Two atoms in a one-dimensional trap with a point barrier

Atoms A and B of masses 3 and 2 move on a continuous line, each in a harmonic trap with ħ = ω = 1, at whose centre sits a fixed point barrier C. Pairs repel by gδ(x − x′), with g(AB) = 10, g(AC) = 3 and g(BC) = 1. E is the lowest level of odd parity.

Bounds are rounded outwards (lower ones down, upper ones up). Gaps come from the printed numbers.

In mass-scaled coordinates this is a plane oscillator, where a pair of reduced mass μ makes a δ line of strength γ = g√μ: 10√(6/5) = 10.954 for AB, 3√3 = 5.1962 for AC and 1√2 = 1.4142 for BC. Each ordering fills a wedge of angle φ, with cos²φ = (6/5) × 3/3² = 2/5 (50.768°) for BAC, cos²φ = (6/5) × 2/2² = 3/5 (39.232°) for ABC and φ = 90° for ACB. Free levels are 2, 2, 4, 4, 4, 4, 6, 6, …, and hard cores on all three pairs give 1 + 180°/90.000° in ACB, so 2 ≤ E ≤ 3.

In the free states with (1, 0) and (0, 1) quanta along and across AB, √π V = 10.954 × [[1, 0], [0, 0]] + 5.1962 × [[2/5, 0.4899], [0.4899, 3/5]] + 1.4142 × [[3/5, −0.4899], [−0.4899, 2/5]] ≈ [[13.881, 1.853], [1.853, 3.683]], with eigenvalues 3.357 and 14.207, so first order estimates 2 + 3.357/√π = 3.894, beyond even the hard-core value.

Weinstein weakens each line by letting it act on only n Hermite modes. With G their free resolvent, each negative eigenvalue of 1/γ + G(ε) is a level lifted above ε. Take ε = 2.63 and the mode x exp(−x²/2), which leaves 1.13 for the motion across. On one line G = Γ(−0.315)/2Γ(0.185) = −0.4211. Between lines whose directions differ by θ, √π G = Σⱼ C(2j, j) 4⁻ʲ cos²ʲ⁻¹θ (cos²θ − 2j sin²θ)/(2j + 2 − ε):
AB and AC, θ = 50.768°: √(2/5) × [−1/0.63 − (2/5)/1.37 − (3/10)/3.37 − (4/25)/5.37 − (77/1000)/7.37 + …], so the whole series gives G = −0.7188
AB and BC, θ = 39.232°: √(3/5) × [−1/0.63 − (1/10)/1.37 − (9/40)/3.37 − (81/400)/5.37 − (2457/16000)/7.37 + …], so G = −0.7920
AC and BC, θ = 180° − 90.000°: G = 0 at a right angle.
On AB, AC and BC, 1/γ + G = [[0.0913 − 0.4211, −0.7188, −0.7920], [−0.7188, 0.1925 − 0.4211, 0], [−0.7920, 0, 0.7071 − 0.4211]], with eigenvalues −1.25, −0.014 and 0.988. Of two free levels under 2.63, none can stay, so E ≥ 2.63. At 2.68, [[−0.254, −0.682, −0.743], [−0.682, −0.153, 0], [−0.743, 0, 0.361]] lifts one of two, too few.

Rayleigh–Ritz with polynomials in each wedge's polar coordinates gives upper bounds. Gaps are relative to the shift from 2, about 0.642.
n | trial functions | lower | upper | gap | time
1 | 6 | 2.63 | 2.79 | 25% | 0.12 s
2 | 18 | 2.6411 | 2.6464 | 0.83% | 0.14 s
4 | 60 | 2.64171 | 2.64197 | 0.040% | 0.18 s
8 | 126 | 2.641872 | 2.641933 | 0.0095% | 0.29 s
16 | 270 | 2.641913 | 2.641929 | 0.0025% | 0.60 s
32 | 432 | 2.6419246 | 2.6419282 | 0.00056% | 1.4 s
So 2.6419246 ≤ E ≤ 2.6419282. Eight modes give 2.487 without AB (whose trial ⟨V⟩ is 0.004), 2.144 without AC (whose trial ⟨V⟩ is 0.075) and 2.310 without BC (whose trial ⟨V⟩ is 0.158).

The same methods enclose the other low levels of this symmetry.
level | free | bounds (lower at n = 8) | all cores hard
second | 2 | [4.032765, 4.032838] | 1 + 180°/50.768° ≈ 4.546 in BAC
third | 4 | [4.397201, 4.397219] | 3 + 180°/90.000° ≈ 5.000 in ACB
fourth | 4 | [4.60619, 4.60635] | 1 + 360°/90.000° ≈ 5.000 in ACB
fifth | 4 | [5.086751, 5.086753] | 1 + 180°/39.232° ≈ 5.588 in ABC
sixth | 4 | [5.94955, 5.94993] | 3 + 180°/50.768° ≈ 6.546 in BAC

Scaling all couplings:
g(AB), g(AC), g(BC) | lower at n = 16 | upper
1, 0.3, 0.1 | 2.1555577 | 2.1555581
5, 1.5, 0.5 | 2.4706641 | 2.4706713
20, 6, 2 | 2.786258 | 2.786276
100, 30, 10 | 2.9508325 | 2.9508375